Testing ten moments of five fermion modes

The c are fermion operators, and n = c†c. Does any state have these means?
  (a) ⟨n₁n₅⟩ = 0.1, ⟨n₂n₄⟩ = 0.18, ⟨n₃n₄⟩ = 0.28, ⟨n₄n₅⟩ = 0.02, ⟨n₄c†₂c₃⟩ = −0.08, ⟨n₄c†₂c₅⟩ = −0.06, ⟨n₄c†₃c₅⟩ = −0.04, ⟨n₅c†₁c₄⟩ = 0, ⟨c†₁c†₅c₄c₂⟩ = 0, ⟨c†₁c†₅c₄c₃⟩ = 0.1
  (b) ⟨n₁n₅⟩ = 0.3, ⟨n₂n₄⟩ = 0.25, ⟨n₃n₄⟩ = 0.25, ⟨n₄n₅⟩ = 0.35, ⟨n₄c†₂c₃⟩ = 0.1, ⟨n₄c†₂c₅⟩ = −0.1, ⟨n₄c†₃c₅⟩ = −0.1, ⟨n₅c†₁c₄⟩ = 0.15, ⟨c†₁c†₅c₄c₂⟩ = −0.1, ⟨c†₁c†₅c₄c₃⟩ = 0.25
  (c) ⟨n₁n₅⟩ = 0.6, ⟨n₂n₄⟩ = 0.06, ⟨n₃n₄⟩ = 0.42, ⟨n₄n₅⟩ = 0.5, ⟨n₄c†₂c₃⟩ = 0.08, ⟨n₄c†₂c₅⟩ = −0.04, ⟨n₄c†₃c₅⟩ = 0.08, ⟨n₅c†₁c₄⟩ = −0.06, ⟨c†₁c†₅c₄c₂⟩ = 0.16, ⟨c†₁c†₅c₄c₃⟩ = −0.18
  (d) ⟨n₁n₅⟩ = 0.2, ⟨n₂n₄⟩ = 0.32, ⟨n₃n₄⟩ = 0.08, ⟨n₄n₅⟩ = 0.28, ⟨n₄c†₂c₃⟩ = −0.16, ⟨n₄c†₂c₅⟩ = 0.16, ⟨n₄c†₃c₅⟩ = −0.08, ⟨n₅c†₁c₄⟩ = −0.1, ⟨c†₁c†₅c₄c₂⟩ = −0.1, ⟨c†₁c†₅c₄c₃⟩ = 0

(a) For A = x₁·c₅c₁ + x₂·c₄c₂ + x₃·c₄c₃ + x₄·c₅c₄ with real x, every state has ⟨A†A⟩ = xᵀMx ≥ 0 (the D condition). Here Mᵢⱼ is the real part of ⟨Oᵢ†Oⱼ⟩, for the operators O in A. The given means are real, so the adjoint of each operator has the same mean:
  M₁₁ = ⟨n₁n₅⟩; M₁₂ = ⟨c†₁c†₅c₄c₂⟩; M₁₃ = ⟨c†₁c†₅c₄c₃⟩; M₁₄ = ⟨n₅c†₁c₄⟩
  M₂₂ = ⟨n₂n₄⟩; M₂₃ = ⟨n₄c†₂c₃⟩; M₂₄ = −⟨n₄c†₂c₅⟩
  M₃₃ = ⟨n₃n₄⟩; M₃₄ = −⟨n₄c†₃c₅⟩
  M₄₄ = ⟨n₄n₅⟩
With the given numbers, M = [[0.1, 0, 0.1, 0], [0, 0.18, −0.08, 0.06], [0.1, −0.08, 0.28, 0.04], [0, 0.06, 0.04, 0.02]]. No principal 2 × 2 minor is negative. Completing squares,
  50xᵀMx = 5(x₁ + x₃)² + (3x₂ + 2x₃ + x₄)² + 5(−2x₂ + x₃)² − 20x₂².

The squared forms are independent, so a negative coefficient makes xᵀMx negative for some x, and no state has these means. For example, A = c₄c₂ + c₄c₃ − 2c₅c₄ demands ⟨n₂n₄⟩ + ⟨n₃n₄⟩ + 4⟨n₄n₅⟩ + 2⟨n₄c†₂c₃⟩ + 4⟨n₄c†₂c₅⟩ + 4⟨n₄c†₃c₅⟩ ≥ 0, but 0.18 + 0.28 + 4·0.02 + 2·(−0.08) + 4·(−0.06) + 4·(−0.04) = −0.02.

(b) With the given numbers, M = [[0.3, −0.1, 0.25, 0.15], [−0.1, 0.25, 0.1, 0.1], [0.25, 0.1, 0.25, 0.1], [0.15, 0.1, 0.1, 0.35]]. Completing squares,
  20xᵀMx = (1/5)(−2x₁ + 5x₂ + 2x₃ + 2x₄)² + (1/105)(29x₁ + 21x₃ + 6x₄)² + (1/287)(15x₁ + 41x₄)² − (442/123)x₁².

No state has these means: A = c₅c₁ + c₄c₂ − c₄c₃ demands ⟨n₁n₅⟩ + ⟨n₂n₄⟩ + ⟨n₃n₄⟩ − 2⟨n₄c†₂c₃⟩ + 2⟨c†₁c†₅c₄c₂⟩ − 2⟨c†₁c†₅c₄c₃⟩ ≥ 0, but 0.3 + 0.25 + 0.25 − 2·0.1 + 2·(−0.1) − 2·0.25 = −0.1.

(c) With the given numbers, M = [[0.6, 0.16, −0.18, −0.06], [0.16, 0.06, 0.08, 0.04], [−0.18, 0.08, 0.42, −0.08], [−0.06, 0.04, −0.08, 0.5]]. Completing squares,
  50xᵀMx = (1/3)(8x₁ + 3x₂ + 4x₃ + 2x₄)² + (1/78)(26x₁ − 59x₃ − 25x₄)² + (1/10582)(−665x₃ + 407x₄)² − (28796/407)x₃².

No state has these means: A = c₅c₁ − 2c₄c₂ + c₄c₃ demands ⟨n₁n₅⟩ + 4⟨n₂n₄⟩ + ⟨n₃n₄⟩ − 4⟨n₄c†₂c₃⟩ − 4⟨c†₁c†₅c₄c₂⟩ + 2⟨c†₁c†₅c₄c₃⟩ ≥ 0, but 0.6 + 4·0.06 + 0.42 − 4·0.08 − 4·0.16 + 2·(−0.18) = −0.06.

(d) With the given numbers, M = [[0.2, −0.1, 0, −0.1], [−0.1, 0.32, −0.16, −0.16], [0, −0.16, 0.08, 0.08], [−0.1, −0.16, 0.08, 0.28]]. Completing squares,
  50xᵀMx = 4(−2x₂ + x₃ + x₄)² + (5/2)(−x₁ + 2x₄)² + (5/6)(3x₁ − 2x₂)² − (10/3)x₂².

No state has these means: A = c₅c₁ + 2c₄c₂ + 2c₄c₃ + c₅c₄ demands ⟨n₁n₅⟩ + 4⟨n₂n₄⟩ + 4⟨n₃n₄⟩ + ⟨n₄n₅⟩ + 8⟨n₄c†₂c₃⟩ − 4⟨n₄c†₂c₅⟩ − 4⟨n₄c†₃c₅⟩ + 2⟨n₅c†₁c₄⟩ + 4⟨c†₁c†₅c₄c₂⟩ + 4⟨c†₁c†₅c₄c₃⟩ ≥ 0, but 0.2 + 4·0.32 + 4·0.08 + 0.28 + 8·(−0.16) − 4·0.16 − 4·(−0.08) + 2·(−0.1) + 4·(−0.1) = −0.12.